Closing an energy window from both sides: two Cl–O σ bonds and two lone pairs of dichlorine monoxide with its Cl1–O and O–Cl3 bonds stretched to 2.20 Å

Dichlorine monoxide (Cl₂O, SMILES ClOCl, with its heavy atoms numbered from the left), with its Cl1–O and O–Cl3 bonds stretched from 1.69 to 2.20 Å. It lies in the yz plane. We keep 8 electrons in 6 atom-centred combinations of RHF/6-31G orbitals, and freeze the other 34. They are 1 = p(Cl1), 2 = px(Cl1), 3 = p(Cl1→O), 4 = p(O→Cl1), 5 = p(O→Cl3), 6 = p(Cl3→O).

H = Σ h_pq E_pq + ½ Σ (pq|rs)(E_pq E_rs − δ_qr E_ps), where E_pq = a_p†a_q + b_p†b_q, and a and b annihilate up and down electrons. Our bounds are for this finite model, defined by these rounded integrals, with h_pq = h_qp, (pq|rs) = (qp|rs) = (rs|pq) and all others zero. All energies are in millihartree.
h11 = −3040, h22 = −3037, h33 = −3149, h44 = −2990, h55 = −2918, h66 = −1883, h13 = −1, h15 = −11, h16 = −5, h34 = −100, h35 = 3, h36 = −4, h45 = −34, h46 = −15, h56 = −106
(11|11) = 537, (11|22) = 478, (11|33) = 480, (11|44) = 243, (11|55) = 225, (11|66) = 148, (22|22) = 538, (22|33) = 480, (22|44) = 243, (22|55) = 224, (22|66) = 146, (33|33) = 546, (33|44) = 291, (33|55) = 260, (33|66) = 157, (44|44) = 816, (44|55) = 727, (44|66) = 261, (55|55) = 817, (55|66) = 291, (66|66) = 548
(12|12) = 30, (13|13) = 32, (23|23) = 32, (34|34) = 6, (35|35) = 1, (45|45) = 46, (46|46) = 1, (56|56) = 6
(11|13) = −1, (11|14) = −1, (11|15) = −2, (11|34) = −1, (11|35) = −1, (11|36) = −1, (11|45) = 1, (11|46) = 3, (11|56) = 1, (22|13) = −1, (22|15) = −2, (22|34) = −1, (22|35) = −1, (22|36) = −2, (22|45) = 1, (22|46) = 3, (22|56) = 1, (33|13) = −1, (33|34) = 5, (33|35) = −1, (33|36) = −2, (33|45) = 1, (33|46) = 4, (33|56) = 1, (44|13) = −1, (44|15) = −4, (44|16) = 1, (44|34) = −11, (44|35) = 4, (44|36) = 1, (44|45) = 2, (44|46) = 6, (44|56) = −13, (55|13) = −1, (55|15) = −6, (55|16) = 1, (55|34) = −13, (55|35) = 6, (55|36) = 1, (55|45) = 2, (55|46) = 4, (55|56) = −11, (66|13) = 4, (66|14) = 1, (66|15) = −1, (66|35) = 4, (66|36) = −2, (66|45) = 1, (66|46) = −1, (66|56) = 4
(13|35) = 2, (13|45) = 3, (13|56) = 1, (15|34) = 1, (34|35) = −1, (34|45) = 1, (34|56) = 1, (35|45) = −1, (36|45) = 1, (45|46) = −1, (45|56) = 1, (46|56) = −1

We want a narrow window on the energy E of the lowest singlet. Is the lower bound or the trial state more at fault? The variational 2-RDM (two-electron reduced density matrix) lower bound, or bootstrap, is a semidefinite program. Its unknowns are the one- and two-body moments (expectation values), and it minimizes ⟨H⟩ under conditions that the true state meets. The moments that it finds, the minimizer, need not be those of any state. They can be taken real, and averaged over spin rotations and the changes of orbitals' signs that leave H unchanged. We start with the sum rules ⟨N⟩ = 8, ⟨E_pq N⟩ = 8⟨E_pq⟩ and ⟨S²⟩ = 0, and with ⟨O†O⟩ ≥ 0 for every O that removes two electrons (the P condition), adds two (Q) or moves one (G). At each step we try further conditions, going on to larger ones, up to a limit, if none gains much. We shortlist them by their results, and from that list keep the cheapest that gains at least nine tenths as much as the best. We then try some larger trial states, and take the smallest that would gain more than that condition did. As if full CI were out of reach, we allow at most 89 coefficients.

For orbital 1, say, α1 = a1†a1, β1 = b1†b1, α1′ = 1 − α1, n1 = E11, m1 = 2 − n1, q1 = n1 − 1, S1 is its spin, and s1 projects on single occupation. A configuration lists the number of electrons in each orbital. The upper bound comes from a cheap configuration-interaction (CI) trial state, here CI with a fixed number of electrons in each group of orbitals (2 in {1}, 2 in {2}, 2 in {3,4}, 2 in {5,6}), at −14112.660. Its main configurations, with their weights rounded down, are 221111 65.0%, 220211 10.2%, 221120 9.9%, 222011 5.1%, 221102 4.9%, 220202 1.8%. We pair the orbitals whose charges are most anticorrelated in the minimizer, and later add configurations in order of their gains in perturbation theory. Numbers are computed in floating point unless they are called proved. Proved bounds are rounded outwards. Unproved energies and gains can be off by 1 in their last digit, as we round them so that they add up. Working uses the printed numbers, an expectation value given without working uses the unrounded moments, and a 0 may be a small number rounded.

Step 1. P, Q and G give −14123.262, which leaves a gap of 10.602. We show a few of the moments, rounded, in units of 10⁻⁴. We mostly pick ones that differ a lot from the trial state's, or that a test below depends on.
moment | meaning | trial state | minimizer
m1 | holes in p(Cl1) | 0 | 452
s3 | p(Cl1→O) singly occupied | 7992 | 7779
q4q5 | excess electrons in p(O→Cl1) times excess electrons in p(O→Cl3) | −254 | −495
S1·S6 | spin correlation of p(Cl1) and p(Cl3→O) | 0 | −147
S3·S6 | spin correlation of p(Cl1→O) and p(Cl3→O) | 738 | 831
S4·S5 | spin correlation of p(O→Cl1) and p(O→Cl3) | 738 | 871
E51 | an electron from p(Cl1) to p(O→Cl3) | 0 | 1264
Against the trial state, the minimizer changes the terms of H that move no electrons by −6.60. Among the others, it saves most on moving an electron from p(Cl1) to p(O→Cl3) (−7.08).

Erdahl's T1 condition is ⟨O†O + OO†⟩ ≥ 0 for any sum O of products of three annihilators. The three-body terms cancel. T2 is like T1, but for products of a creator followed by two annihilators. The negative eigenvalues of the whole T1 matrix, over spin orbitals, add up to −1724 in those units, with most weight on products of the orbitals 345 (16%), 456 (15%), 356 (15%) and 346 (9%). Those of T2 add up to −10995, led by 5†46 (4%), 6†35 (4%), 5†56 (4%) and 3†34 (4%).

To find the numbered tests, we scan thousands of simple inequalities at the minimizer, and pick a few that it breaks, favouring short ones with a large estimated gain.

(1) This tests the amplitude for moving two electrons from p(Cl1→O) and p(O→Cl3) to p(O→Cl1) and p(Cl3→O) with the T1 operators u = a3a4b5, v = a3b4a5 and w = a4b4a6, writing (u,v) for ⟨u†v + vu†⟩.
(u,u) = ⟨α3α4β5 + α3′α4′β5′⟩ = ⟨1 − α3 − α4 − β5 + α3α4 + α3β5 + α4β5⟩ = 10000 − 4799 − 5297 − 5339 + 97 + 2971 + 2404 = 37
(v,v) = ⟨α3β4α5 + α3′β4′α5′⟩ = ⟨1 − α3 − β4 − α5 + α3β4 + α3α5 + β4α5⟩ = 10000 − 4799 − 5297 − 5339 + 3978 + 2411 + 2404 = 3358
(w,w) = ⟨α4β4α6 + α4′β4′α6′⟩ = ⟨1 − α4 − β4 − α6 + α4β4 + α4α6 + β4α6⟩ = 10000 − 5297 − 5297 − 4806 + 1341 + 2338 + 2940 = 1219
(u,v) = ⟨−a4†b5†b4a5⟩ = 581
(u,w) = ⟨a6†b4†b5a3⟩ = 189
(v,w) = ⟨a4†a6†a5a3⟩ = 1863
For O = 3u − v + w, (O,O) = 9(37) + 3358 + 1219 − 6(581) + 6(189) − 2(1863) = −1168, which is impossible. The trial state gives 16.2.

(2) W = 5 S3·S4 − 3 S3·S6 vanishes unless p(Cl1→O) has an unpaired electron. If only orbital 4 has one too, W ≥ −15/4, and if only 6 has, W ≥ −¾. If both have, W is ½ in the quartet and −4 or 3 in the doublets. So W ≥ −4 s3.
⟨4 s3 + 5 S3·S4 − 3 S3·S6⟩ = 4(7779) + 5(−5820) − 3(831) = −477, which is impossible. The trial state gives 465.

T2′ extends T2 by letting each of its two squares add its own single annihilators, on any of the same orbitals, to O. Braces limit O to some orbitals. Three sets in braces give the orbitals for each of O's three factors. Doublet or quartet limits O to that spin. We can ask that a few orbitals have a positive reduced density matrix, with only the electron numbers and spins that the other orbitals can complete. Its higher moments are new unknowns, shared with any other condition on those orbitals.
A condition's cost is its number of Lagrange multipliers: one for an equation or inequality, and r(r + 1)/2 for each spin block with r rows, which makes 2034 for P, Q and G. Its least eigenvalue is that of its matrix at the current minimizer, in the moments' units, with a row for each distinct product of operators. Its gain is the rise in the bound when we add it and solve again. A density matrix has a row for each allowed state. Higher moments are chosen to make the least eigenvalue as large as possible, even where kept conditions share them.
To search for good orbitals for a type of condition, we estimate the gains of many choices, solve with up to three of the most promising, and list the best. Other candidates may just take the orbitals of a numbered test. In all we solve with 13 conditions, and list 8.
condition | cost | least eigenvalue | gain
(1) alone | 1 | – | 0.720
(1) with any coefficients | 6 | −106 | 0.720
T1 on {3,4,5} | 37 | −102 | 0.616
quartet T2 on {3,4,5,6}†{3,6}{4,6} | 78 | −105 | 1.283
density matrix of {3,4,6} | 91 | −14 | 1.401
density matrix of {3,4,5} | 91 | −20 | 2.501
T2′ on {3,4}†{6}{5,6} | 108 | −122 | 1.241
(2) for every choice of orbitals | 120 | – | 0.284
We keep the density matrix of {3,4,5}, and the gap falls to 8.101.

We can also lower the upper bound. The trial state has 10 coefficients, one for each spin-adapted configuration, and we try some with more.
trial state | coefficients | fall in energy
CI with no singly occupied orbital (DOCI) | 15 | −617.680
CI with at most two singly occupied orbitals | 75 | −203.225
CISD (up to two electrons moved from 221111) | 84 | 3.644
multireference CISD (up to two electrons moved from 221111 or 220211) | 87 | 3.644
We move to CISD (up to two electrons moved from 221111), at −14116.304, and the gap falls to 4.457.

Step 2.
moment | meaning | trial state | minimizer
m1 | holes in p(Cl1) | 137 | 448
q6 | excess electrons in p(Cl3→O) | −517 | −411
S1·S4 | spin correlation of p(Cl1) and p(O→Cl1) | 5 | −124
E51 | an electron from p(Cl1) to p(O→Cl3) | 972 | 1216
E65n6 | an electron from p(O→Cl3) to p(Cl3→O), times electrons in p(Cl3→O) | 3274 | 3362

The negative eigenvalues of T1 add up to −996, led by 456 (13%), 566 (9%), 466 (7%) and 344 (7%). Those of T2 add up to −6937, led by 3†56 (4%), 4†56 (4%), 5†56 (4%) and 6†35 (4%).

(3) This tests the amplitude for moving an electron from p(O→Cl3) to p(Cl3→O) with the T1 operators u = a5a6b6 and v = a5b5a6.
(u,u) = ⟨α5α6β6 + α5′α6′β6′⟩ = ⟨1 − α5 − α6 − β6 + α5α6 + α5β6 + α6β6⟩ = 19
(v,v) = ⟨α5β5α6 + α5′β5′α6′⟩ = ⟨1 − α5 − β5 − α6 + α5β5 + α5α6 + β5α6⟩ = 115
(u,v) = ⟨b6†b5 − b6†b5α5 − b6†b5α6⟩ = −80
For O = 2u + v, (O,O) = 4(19) + 115 + 4(−80) = −129, which is impossible. The trial state gives 23.3. Mixing in 129/152.3 ≈ 85% of the trial state would repair it, so alone it can close at most that much of the gap.

(4) X = q5 + q6, the electrons in p(O→Cl3) and p(Cl3→O) less 2, takes integer values, so X² ≥ X.
⟨X⟩ = ⟨q5 + q6⟩ = 719 + (−411) = 308
⟨X²⟩ = ⟨2 − s5 − s6 + 2 q5q6⟩ = 20000 − 7865 − 8056 + 2(−1906) = 267
⟨½X(X − 1)⟩ = ½(267) − ½(308) = −20.5, which is impossible. The trial state gives 17.7. So alone it can close at most 20.5/38.2 ≈ 54% of the gap.

We solve with 14 conditions, and list 8.
condition | cost | least eigenvalue | gain
(3) alone | 1 | – | 0.176
(4) alone | 1 | – | 0.040
density matrix of {5,6} | 15 | −6.6 | 0.180
T1 on {4,5,6} | 37 | −59 | 0.336
T2 on {2,4} | 39 | −1.2 | 0.007
density matrix of {3,4,6} | 91 | −3.2 | 0.071
density matrix of {4,5,6} | 91 | −11 | 1.761
quartet T2 on {3,5,6}†{3,5,6}{4,5,6} | 171 | −90 | 0.554
The last addition has cut the gain of the density matrix of {3,4,6} from 1.401 to 0.071. We keep the density matrix of {4,5,6}, and the gap falls to 2.696.

trial state | coefficients | fall in energy
the same CI with 202202, 022202 and 202220 added | 87 | 0.176
The condition gained more, so the trial state stays.

Step 3.
moment | meaning | trial state | minimizer
m1 | holes in p(Cl1) | 137 | 342
q3 | excess electrons in p(Cl1→O) | −525 | −398
S1·S4 | spin correlation of p(Cl1) and p(O→Cl1) | 5 | −61
E51 | an electron from p(Cl1) to p(O→Cl3) | 972 | 1165
E31² | a pair from p(Cl1) to p(Cl1→O) | −94 | −252
Against the trial state, the minimizer changes the terms of H that move no electrons by −2.01. Among the others, it saves most on moving an electron from p(Cl1) to p(O→Cl3) (−1.11), then a pair from p(Cl1) to p(Cl1→O) (−0.51), then a pair from px(Cl1) to p(Cl1→O) (−0.41).

The negative eigenvalues of T1 add up to −762, led by 456 (9%), 345 (9%), 355 (8%) and 466 (7%). Those of T2 add up to −4953, led by 6†35 (5%), 5†46 (4%), 3†46 (4%) and 3†56 (4%).

We solve with 17 conditions, and list 9.
condition | cost | least eigenvalue | gain
density matrix of {3,4,6} | 91 | −2.4 | 0.167
T2′ on {3,4}†{5,6}{5,6} | 139 | −54 | 0.047
quartet T2 on {3,5,6}†{3,5,6}{4,5,6} | 171 | −58 | 0.083
T1 on {3,4,5,6} | 220 | −56 | 0.154
quartet T2 on {1,3,4,5}†{3,5,6}{4,5,6} | 300 | −55 | 0.168
density matrix of {3,4,5,6} | 507 | −6.4 | 2.081
T2′ on {2,4,5} | 606 | −1.4 | 0.004
T1 on {1,3,4,5,6} | 875 | −87 | 0.577
T2 on {1,3,4,5}†{5,6}{1,4,6} | 1200 | −65 | 0.253
The last addition has raised the gain of the density matrix of {3,4,6} from 0.071 to 0.167. We keep the density matrix of {3,4,5,6}, and the gap falls to 0.615.

trial state | coefficients | fall in energy
the same CI with 202202, 022202 and 202220 added | 87 | 0.176
The condition gained more, so the trial state stays.

Step 4.
moment | meaning | trial state | minimizer
m1 | holes in p(Cl1) | 137 | 185
m1q3 | holes in p(Cl1) times excess electrons in p(Cl1→O) | 57 | 98
S1·S4 | spin correlation of p(Cl1) and p(O→Cl1) | 5 | −6
E51 | an electron from p(Cl1) to p(O→Cl3) | 972 | 1060
E31² | a pair from p(Cl1) to p(Cl1→O) | −94 | −188

The negative eigenvalues of T1 add up to −97, led by 344 (11%), 566 (10%), 355 (8%) and 345 (8%). Those of T2 add up to −727, led by 5†56 (4%), 4†56 (4%), 5†46 (3%) and 6†34 (3%).

We solve with 8 conditions, and list 4.
condition | cost | least eigenvalue | gain
T1 on {1,4,5,6} | 220 | −9.2 | 0.017
T2 on {2,3,4} | 423 | −0.03 | 0.000
T1 on {1,3,4,5,6} | 875 | −21 | 0.146
quartet T2 on {1,3,4,5,6} | 1275 | −19 | 0.186
We keep quartet T2 on {1,3,4,5,6}, and the gap falls to 0.429.

trial state | coefficients | fall in energy
the same CI with 202202, 022202 and 202220 added | 87 | 0.176
The condition gained more, so the trial state stays.

We stop here, as the conditions' gains have become small next to their total so far.

These four additions cost 1964. Leaving out each addition in turn would lose 0.000, 0.000, 1.547 and 0.186. So the density matrix of {3,4,5}, for one, could now be dropped. For comparison, with the last trial state, P, Q and G would leave 2.767 with all of T1 at a cost of 2695, or 0.875 with all of T2′ at a cost of 30201.

For the conditions that we kept, the Lagrange multipliers write H as a constant plus terms with nonnegative expectation values (a sum-of-squares certificate, too long to print). Rounding them and the trial state, checking in exact arithmetic and rounding the result outwards proves −14116.734 ≤ E ≤ −14116.303.
Evaluating the certificate in the trial state shows where the remaining gap is, rounded so as to add up: 0.176 in Q, 0.072 in G, 0.002 in the density matrix of {3,4,5}, 0.014 in the density matrix of {4,5,6}, 0.075 in the density matrix of {3,4,5,6} and 0.090 in quartet T2 on {1,3,4,5,6}. The other condition has under 0.001. Full CI, which is affordable here, gives −14116.515, so 0.211 of the gap is the trial state's own error.